Particular solutions in a convex quadrilateral

The vertices are A(0, 0), B(5, 0), C(7, 1) and D(2, 2), anticlockwise. Enclose the lowest eigenvalues of the continuum −∇² with hard walls.

Bounds are rounded outwards (lower ones down, upper ones up), and the relative error ε is rounded up.

In polar coordinates about a corner, with θ = 0 on the next side and continuous across the polygon, write [ν] = J_ν(1.95r) sin νθ. If ν is a multiple of 180°/angle, this vanishes on both adjacent sides. The sum u of the terms below solves −∇²u = 1.95²u exactly, and is fitted to be small on the walls. Every fit starts from an accurate finite-element estimate of the level.

corner | angle | terms | r, θ at (2.6, 1) | value there
A | 45° | 0.22[4] | 2.786, 21.0° | 0.087
B | 153.43° | 0.1[1.173] − 0.08[2.346] − 0.07[3.519] − 0.12[4.693] − 0.06[5.866] | 2.600, 130.8° | −0.001
C | 37.87° | 0.01[4.752] | 4.400, 11.3° | −0.0002
D | 123.69° | 1.69[1.455] − 0.79[2.911] + 0.98[4.366] − 0.23[5.821] | 1.166, 76.0° | 0.917

side | u at its midpoint, corner by corner | proved bound on its size along the side
AB | −0.0011 + 0.0063 = 0.0052 | 0.015
BC | 0.0102 − 0.0257 = −0.0155 | 0.018
CD | −0.0579 + 0.0555 = −0.0024 | 0.015
DA | −0.0001 − 0.0006 = −0.0007 | 0.0079

On the disc of radius 0.85 about (2.6, 1), the angular mean of u is 1.003 J₀(1.95r), whose square integrates to 1.003²π×0.85²(J₀² + J₁²), with J₀ = 0.422 and J₁ = 0.575 at the rim. So ‖u‖ ≥ 1.07. Then ε = (wall maximum)√area/‖u‖ ≤ 0.018√8.5/1.07 ≤ 0.050, and Moler–Payne puts a level between 1.95²/(1 ± ε), in [3.62, 4.01]. It is λ₁, since finite elements prove λ₂ ≥ 5.57. Longer sums, with the wavenumber refitted, give:

terms | relative error ε | lower | upper | time
16 | 0.026 | 3.69 | 3.90 | 0.2 s
24 | 0.0085 | 3.760 | 3.825 | 0.3 s
32 | 0.00036 | 3.7907 | 3.7936 | 0.3 s
40 | 6.6×10⁻⁵ | 3.79190 | 3.79241 | 0.4 s
48 | 1.7×10⁻⁶ | 3.792145 | 3.792159 | 0.4 s

With one corner left out and all 32 terms placed at the others, ε is 0.014 without D (ν = 1.455), 0.0093 without B (ν = 1.173), 0.0013 without A (ν = 4) and 0.00085 without C (ν = 4.752).

Higher levels are enclosed in the same way, and numbered by finite-element bounds on their neighbours.

level | the one before ≤ | the next ≥ | ε, 48 terms | enclosure
2 | 3.80 | 7.83 | 4.7×10⁻⁶ | 5.627106 to 5.627160
3 | 5.63 | 10.4 | 1.7×10⁻⁵ | 7.93436 to 7.93464
4 | 7.94 | 12.5 | 0.00027 | 10.6266 to 10.6324